Closed-form bounds for a C₂₂H₁₆ hydrocarbon with four hexagons in the Hubbard model

The molecule is C₂₂H₁₆, with the SMILES C=C1C2=CC=CC=C2C=C2C=CC(=CC3=CC=CC=C3)C=C12. Its 22 carbons, numbered in that order, have one π orbital each, and the 25 bonds are 1–2–…–20, 21–22, 2–22, 3–8, 10–22, 13–21 and 15–20. The Hamiltonian is H = −t Σ hᵢⱼ + U Σ nᵢ↑nᵢ↓, where hᵢⱼ = Σσ (c†ᵢσ cⱼσ + h.c.) hops along a bond. Here t = 1 and U = 8, so energies are in units of t.

We bracket E₀, the lowest energy of this finite lattice model with 22 π electrons, from the bond graph and its spectrum. Working figures are rounded, while bounds come from interval arithmetic.

Bounds are rounded outwards (lower ones down, upper ones up), and working figures to the nearest. Gaps and percentages come from the printed bounds.

The graph is bipartite, with the 11 atoms 1, 3, 5, 7, 9, 11, 13, 15, 17, 19 and 22 on one sublattice and 11 on the other, so by Lieb's theorem the ground state has spin 0. Its adjacency matrix A has no zero eigenvalues, and the eigenvalues are ±x, where y = x² solves y¹¹ − 25y¹⁰ + 265y⁹ − … − 16 = 0. So x = 2.47726, 2.19329, 2, 1.62461, 1.54289, 1.23689, 1 (three times), 0.68782 and 0.17261. Dropping the repulsion gives E₀ ≥ −2Σx ≥ −29.871.

At half filling the repulsion equals 4Σ(nᵢ − 1)². Give each atom all of its repulsion and half of each hop. Its d neighbours act as one orbital with hopping √d/2, so that star's lowest energy is 2 − √(4 + d). With one of degree 1, 14 of degree 2 and seven of degree 3, E₀ ≥ −0.2361 − 14×0.4495 − 7×0.6458 = −11.0497.

Langer and Mattis's bound splits H − 44 by spin, into two copies of Tσ + 2Σsᵢ(nᵢσ − ½), where Tσ is one spin's hopping and sᵢ = 2nᵢ,−σ − 1 = ±1 is conserved. With s the diagonal matrix of those signs, each is at least −½tr√(A² + 4 − 2(As + sA)). Changing sign on one sublattice reverses only the last term, so by concavity it can be dropped:
E₀ ≥ 44 − tr√(A² + 4) ≈ 44 − 2(3.1838 + 2.9683 + 2.8284 + 2.5767 + 2.5260 + 2.3516 + 3×2.2361 + 2.1150 + 2.0074) = −10.5310, and the certified bound is E₀ ≥ −10.531.

Counting closed walks avoids the eigenvalues. From tr A² = 50, Jensen's inequality gives E₀ ≥ 44 − 22√(25/11 + 4) ≥ −11.100. The graph has 25 bonds, 35 two-bond paths, 48 three-bond paths, seven three-armed stars and four 6-cycles, so tr A⁴ = 2×25 + 4×35 = 190 and tr A⁶ = 2×25 + 12×35 + 6×48 + 12×7 + 12×4 = 890. The Gauss rule with these moments of y = x² has nodes at the roots of y² − 6y + 5, 1.000 and 5.000, with weights 15.000 and 7.000. It can only overestimate √(y + 4), whose fourth derivative is negative, so E₀ ≥ −10.542, which recovers 98% of the 0.569 that Jensen lost.

For upper bounds, let the two spins fill the negative levels of −A with opposite staggered potentials ±Δ. At Δ = 3.7, with ω = √(x² + Δ²), each eigenvalue ±x contributes −x²/ω to the hopping energy and Δ/ω to the total staggered moment.

x | eigenvalues | ω | x²/ω | Δ/ω
2.47726 | 2 | 4.4527 | 1.3782 | 0.8310
2.19329 | 2 | 4.3012 | 1.1184 | 0.8602
2.00000 | 2 | 4.2059 | 0.9510 | 0.8797
1.62461 | 2 | 4.0410 | 0.6531 | 0.9156
1.54289 | 2 | 4.0088 | 0.5938 | 0.9230
1.23689 | 2 | 3.9013 | 0.3922 | 0.9484
1.00000 | 6 | 3.8328 | 0.2609 | 0.9654
0.68782 | 2 | 3.7634 | 0.1257 | 0.9832
0.17261 | 2 | 3.7040 | 0.0080 | 0.9989

The hopping energy is −12.0062, and the moment per atom is m = 0.93056. Each atom's double occupancy is (1 − mᵢ²)/4, and uneven moments only lower the total, so this spin-density wave's repulsion is at most 44(1 − m²) ≈ 5.8986, and E₀ ≤ −6.107. A self-consistent unrestricted determinant reaches −6.117, with |n↑ − n↓| = 0.97 (1), 0.94 (4, 5, 6, 7, 9, 11, 12, 14, 16, 17, 18, 19, 20, 21) and 0.91 (2, 3, 8, 10, 13, 15, 22) on the atoms in brackets.

A product of singlets puts the six-electron ground state on the hexagons {3, 4, 5, 6, 7, 8}, {10, 11, 12, 13, 21, 22} and {15, 16, 17, 18, 19, 20} (at most −2.0481 each) and the two-electron one on 1–2 (4 − √20 = −0.4721), and leaves one electron on each of atoms 9 and 14. The other six bonds average to zero, so E₀ ≤ −6.616.

With the product of singlets, −10.531 ≤ E₀ ≤ −6.616, a gap of 59% of that state's binding energy from separate atoms. Redoing the closed-form constructions at other U, with Δ retuned (to 0, the free determinant, for U ≤ 1), gives:

U | E₀ ≥ | ≤ spin-density wave | ≤ product of singlets | gap to the best of these
0.5 | −27.325 | −27.120 | −23.591 | 0.76%
1 | −25.120 | −24.370 | −21.364 | 3.1%
2 | −21.456 | −18.927 | −17.464 | 13%
4 | −16.253 | −11.482 | −11.834 | 37%
16 | −5.925 | −3.106 | −3.427 | 73%